Lower bounds from spin-reflection positivity for a C₁₂H₁₀ hydrocarbon with one square and one octagon in the Pariser–Parr–Pople model

The molecule is C₁₂H₁₀, with the SMILES C=CC1=C2C=CC=CC=CC2=C1. Its 12 carbons, numbered in that order, have one π orbital each, and the 13 bonds are 1–2–…–12, 3–12 and 4–11. The Hamiltonian is H = −t Σ hᵢⱼ + U Σ nᵢ↑nᵢ↓ + Σ Vᵢⱼ(nᵢ − 1)(nⱼ − 1), where hᵢⱼ = Σσ (c†ᵢσ cⱼσ + h.c.) hops along a bond. Here t = 2.4 eV and U = 11.26 eV. The geometry is idealized as flat, with bonds of 1.4 Å, regular rings, radial bonds from the rings and 120° angles in the chains; 1–2–3–4 is trans. The last sum has each pair of atoms once. At r Å apart, Vᵢⱼ is Ohno's form U/√(1 + (Ur/14.4)²) rounded to 0.01 eV, which at the shortest distances gives 7.59 eV at 1.40 Å, 6.11 eV at 1.98 Å and 5.25 eV at 2.425 Å.

E(M) is the lowest energy of this finite lattice model with 12 π electrons and Sᶻ = M, that is, with total spin at least M. We certify these energies and the spin gap.

Bounds are rounded outwards (lower ones down, upper ones up), unless marked ≈. Differences and percentages come from the printed numbers.

Atoms 1, 3, 5, 7, 9 and 11 form one sublattice, against six in the other, and we start from half the difference, M = 0. Exchange particles and holes for the down spins, with a sign on one sublattice. A state becomes a 924×924 matrix W, indexed by the occupations a of six up electrons and b of six down holes. H acts as L(W) = TW + WT + D∘W, where T is the spinless hopping, ∘ multiplies entries, and D(a, b) = ½Σᵢⱼ Vᵢⱼ(aᵢ − bᵢ)(aⱼ − bⱼ) with Vᵢᵢ = 11.26 eV. Moving one electron from atom 1 to 2 costs D = 11.26 − 7.59 = 3.67 eV. The matrix V has no eigenvalue below 1.60 eV, so the cross term −a·Vb is minus a Gram matrix.

Replacing a Hermitian W by |W| can't raise that term and changes no other, so some lowest state has W₀ ⪰ 0 (Lieb). If W ≻ 0 and L(W) ⪰ eW, then E(0) tr(W₀W) = tr(W₀L(W)) ≥ e tr(W₀W). This matrix form of Barta's bound needs only 924×924 factorizations for 853,776 amplitudes. The Hückel levels are ±5.803, ±4.252, ±3.513, ±2.953, ±1.323 and ±0.564 eV. W = 1 has L(W) = 2T, so the lowest six give e ≈ 2×(−18.408) = −36.816 eV. The best determinant found gives −24.34767 eV and a converged Lanczos vector −26.12059 eV. Errors below are measured from the latter, as shares of the correlation energy between the two, 1.77292 eV.

The matrix exp(−βT) is a projected spin-density-wave state, and multiplying its entries by exp(−gD), a Jastrow factor, keeps it positive (β and g are in 1/eV). With tr W² = 1 and δ = 10⁻⁷ added to the diagonal, the largest e and the Rayleigh quotient bracket E(0) (a dash is below −100):

β | g = 0 | g = 0.02 | g = 0.05 | g = 0.07 | g = 0.1
0.3 | [−39, −23.8] | [−29.2, −23.6] | [−28.3, −22.9] | [−28.7, −22.4] | [−29.3, −21.3]
0.5 | [–, −24.8] | [−74, −25.18] | [−30.2, −25.31] | [−27.4, −25.18] | [−28.0, −24.7]
0.7 | [–, −24.5] | [–, −25.18] | [−44, −25.69] | [−29.8, −25.78] | [−28.0, −25.61]
1.5 | [–, −23.7] | [–, −24.6] | [−74, −25.50] | [−56, −25.80] | [−43, −25.92]
3 | [–, −23.5] | [–, −24.4] | [−98, −25.31] | [−86, −25.63] | [−79, −25.80]
10 | [–, −23.4] | [–, −24.3] | [–, −25.27] | [–, −25.60] | [–, −25.77]

The best lower bound here, at β = 0.5 and g = 0.07, errs by 72%, and the best upper bound, at β = 1.5 and g = 0.1, by 11%. The latter state's own lower bound is worse than that of W = 1. Lanczos vectors grown from W = 1 needn't be positive, so δ is tuned for their lower bounds.

steps | least eigenvalue of W | δ | E(0) ≥ | error | E(0) ≤ | error
4 | −0.04 | 0.1 | −31.68 | 314% | −20.868 | 296%
8 | −0.009 | 0.1 | −28.02 | 107% | −25.477 | 36%
12 | −0.005 | 0.1 | −29.64 | 199% | −26.022 | 5.6%
16 | −0.001 | 0.01 | −28.87 | 155% | −26.107 | 0.77%
24 | −2×10⁻⁴ | 0.001 | −26.45 | 19% | −26.12024 | 0.020%
32 | −3×10⁻⁵ | 3×10⁻⁴ | −26.215 | 5.3% | −26.12058 | 0.00056%

After 105 Lanczos steps, W's eigenvalues begin 0.874, 0.257, 0.218, 0.155 and 0.142, and two of the 924 are below 10⁻⁷. With δ = 10⁻⁹ it proves −26.12060 ≤ E(0) ≤ −26.12059 eV, in 8.2 s. Other sectors go the same way.

M | size of W | free electrons | E(M) ≥ | E(M) ≤ | E(M) − E(M − 1)
0 | 924 | −36.816 | −26.1206 | −26.1205 | –
1 | 792 | −35.688 | −25.3017 | −25.3016 | [0.8188, 0.8190]
2 | 495 | −33.042 | −23.2995 | −23.2994 | [2.0021, 2.0023]
3 | 220 | −27.136 | −19.0023 | −19.0022 | [4.2971, 4.2973]
4 | 66 | −20.110 | −13.9527 | −13.9526 | [5.0495, 5.0497]
5 | 12 | −11.606 | −8.1650 | −8.1649 | [5.7876, 5.7878]
6 | 1 | 0.000 | 0.0000 | 0.0000 | [8.1649, 8.1650]

So the ground state is a singlet, and the lowest state of higher spin is 0.8188 to 0.8190 eV above it, against 1.128 eV for free electrons.